Borromean windows of AABC and its parts, in exponential wells

Particles move in the three-dimensional continuum at zero total momentum, with H = Σkᵢpᵢ² + gΣxᵢⱼ v(rᵢⱼ), p = −i∇ and v(r) = −exp(−r). Here k = ħ²/2m is 1 for A, 1 for B and 1 for C, and x is 0.8 for AA, 1 for AB, 1 for AC and 0.8 for BC. Like particles are bosons. For AAB, AAC, ABC and AABC, numbered as written, bound the critical g above which H has negative spectrum. Which can be bound while none of their parts is?

Bounds are rounded outwards (lower ones down, upper ones up), which can only narrow a proved window. The table's ratios come from the printed bounds, and are also rounded outwards.

Counting nodes at zero energy shows that p² + gv first binds at g₀ ∈ [1.4457, 1.4458]. So a pair binds at g₀(kᵢ + kⱼ)/x, which is in [3.614, 3.615] for AA, [2.891, 2.892] for AB, [2.891, 2.892] for AC and [3.614, 3.615] for BC.
If the kinetic energy T is at least Σaᵢⱼpᵢⱼ², with each pᵢⱼ conjugate to rᵢⱼ, then H ≥ 0 for g ≤ g₀ min(a/x). The naive shares (kᵢ + kⱼ)/(number of bodies − 1) drop each pair's overall motion, and Hall and Post's (kᵢ + kⱼ)(mᵢ + mⱼ)/Σm do not. Better still, take a simplex with squared edges Dᵢⱼ, put (Dⱼₗ − Dᵢₗ)/2Dᵢⱼ of each spectator's pₗ into pᵢⱼ, match T whenever pᵢ = −pⱼ and the rest vanish, and tune D until a is nearly proportional to x. Shares and their equations are exact rationals, used unrounded, and decimals of a/x are rounded down. In the other direction, a trial state has negative energy above g = ⟨T⟩/⟨−Σxv⟩.

AAB. For AA and AB, the naive a/x = (5/4, 1) gives 1.445, and Hall and Post's (5/3, 4/3) gives 1.927. Edges D₁₂ = 23 and D₁₃ = 21 give p₁₂ = (p₁ − p₂)/2 and p₁₃ = (p₁ − p₃)/2 − (1/21)p₂. Matching needs
a₁₂ + 0.5998 a₁₃ ≈ 2
(1/4) a₁₂ + 1.2046 a₁₃ ≈ 2
so T ≈ 1.147 p₁₂² + 1.422 (p₁₃² + p₂₃²). Now a/x ≥ (1.433, 1.422), and nothing binds up to 2.055. A Gaussian with ⟨r²⟩ ≈ (16.1, 14.7) has ⟨T⟩ ≤ 0.5955 and ⟨Σxv⟩ ≤ −0.1911, so its energy is negative from g = 3.117.

AAC. For AA and AC, the naive a/x = (5/4, 1) gives 1.445, and Hall and Post's (5/3, 4/3) gives 1.927. Edges D₁₂ = 23 and D₁₃ = 21 give p₁₂ = (p₁ − p₂)/2 and p₁₃ = (p₁ − p₃)/2 − (1/21)p₂. Matching needs
a₁₂ + 0.5998 a₁₃ ≈ 2
(1/4) a₁₂ + 1.2046 a₁₃ ≈ 2
so T ≈ 1.147 p₁₂² + 1.422 (p₁₃² + p₂₃²). Now a/x ≥ (1.433, 1.422), and nothing binds up to 2.055. A Gaussian with ⟨r²⟩ ≈ (16.1, 14.7) has ⟨T⟩ ≤ 0.5955 and ⟨Σxv⟩ ≤ −0.1911, so its energy is negative from g = 3.117.

ABC. For AB, AC and BC, the naive a/x = (1, 1, 5/4) gives 1.445, and Hall and Post's (4/3, 4/3, 5/3) gives 1.927. Edges D₁₂ = 21, D₁₃ = 21 and D₂₃ = 23 give p₁₂ = (p₁ − p₂)/2 + (1/21)p₃, p₁₃ = (p₁ − p₃)/2 + (1/21)p₂ and p₂₃ = (p₂ − p₃)/2. Matching needs
a₁₂ + 0.2046 a₁₃ + (1/4) a₂₃ ≈ 2
0.2046 a₁₂ + a₁₃ + (1/4) a₂₃ ≈ 2
0.2999 a₁₂ + 0.2999 a₁₃ + a₂₃ ≈ 2
so T ≈ 1.422 p₁₂² + 1.422 p₁₃² + 1.147 p₂₃². Now a/x ≥ (1.422, 1.422, 1.433), and nothing binds up to 2.055. A Gaussian with ⟨r²⟩ ≈ (14.7, 14.7, 16.1) has ⟨T⟩ ≤ 0.5956 and ⟨Σxv⟩ ≤ −0.1911, so its energy is negative from g = 3.117.

AABC. For AA, AB, AC and BC, the naive a/x = (5/6, 2/3, 2/3, 5/6) gives 0.963, and Hall and Post's (5/4, 1, 1, 5/4) gives 1.445. Edges D₁₂ = 31, D₁₃ = 30, D₁₄ = 30 and D₃₄ = 31 give p₁₂ = (p₁ − p₂)/2, p₁₃ = (p₁ − p₃)/2 − (1/60)p₂ + (1/60)p₄, p₁₄ = (p₁ − p₄)/2 − (1/60)p₂ + (1/60)p₃ and p₃₄ = (p₃ − p₄)/2. Matching needs
a₁₂ + (961/1800) a₁₃ + (961/1800) a₁₄ = 2
(1/4) a₁₂ + (4441/3600) a₁₃ + (169/720) a₁₄ + (1/4) a₃₄ = 2
(1/4) a₁₂ + (169/720) a₁₃ + (4441/3600) a₁₄ + (1/4) a₃₄ = 2
(961/1800) a₁₃ + (961/1800) a₁₄ + a₃₄ = 2
so T = (721/841) p₁₂² + (900/841) (p₁₃² + p₂₃²) + (900/841) (p₁₄² + p₂₄²) + (721/841) p₃₄². Now a/x ≥ (1.071, 1.070, 1.070, 1.071), and nothing binds up to 1.546. A Gaussian with ⟨r²⟩ ≈ (15.4, 14.9, 14.9, 15.4) has ⟨T⟩ ≤ 0.8953 and ⟨Σxv⟩ ≤ −0.3826, so its energy is negative from g = 2.341.

Sums of correlated Gaussians (their number and time in brackets) give upper bounds. The last column is the critical g relative to the g at which one of the cluster's pairs first binds, so it is at most 1.
cluster | critical g ≥ | ≤, small basis | ≤, large basis | ratio
AAB | 2.055 | 2.483 (8, 0.1 s) | 2.464 (32, 1.3 s) | [0.710, 0.853]
AAC | 2.055 | 2.483 (8, 0.1 s) | 2.464 (32, 1.4 s) | [0.710, 0.853]
ABC | 2.055 | 2.512 (8, 0.1 s) | 2.465 (32, 0.8 s) | [0.710, 0.853]
AABC | 1.546 | 1.999 (10, 0.4 s) | 1.977 (48, 6.6 s) | [0.534, 0.684]
AAB is bound with no bound part for 2.464 < g ≤ 2.891. AAC is bound with no bound part for 2.464 < g ≤ 2.891. ABC is bound with no bound part for 2.465 < g ≤ 2.891. AABC is bound with no bound part for 1.977 < g ≤ 2.055.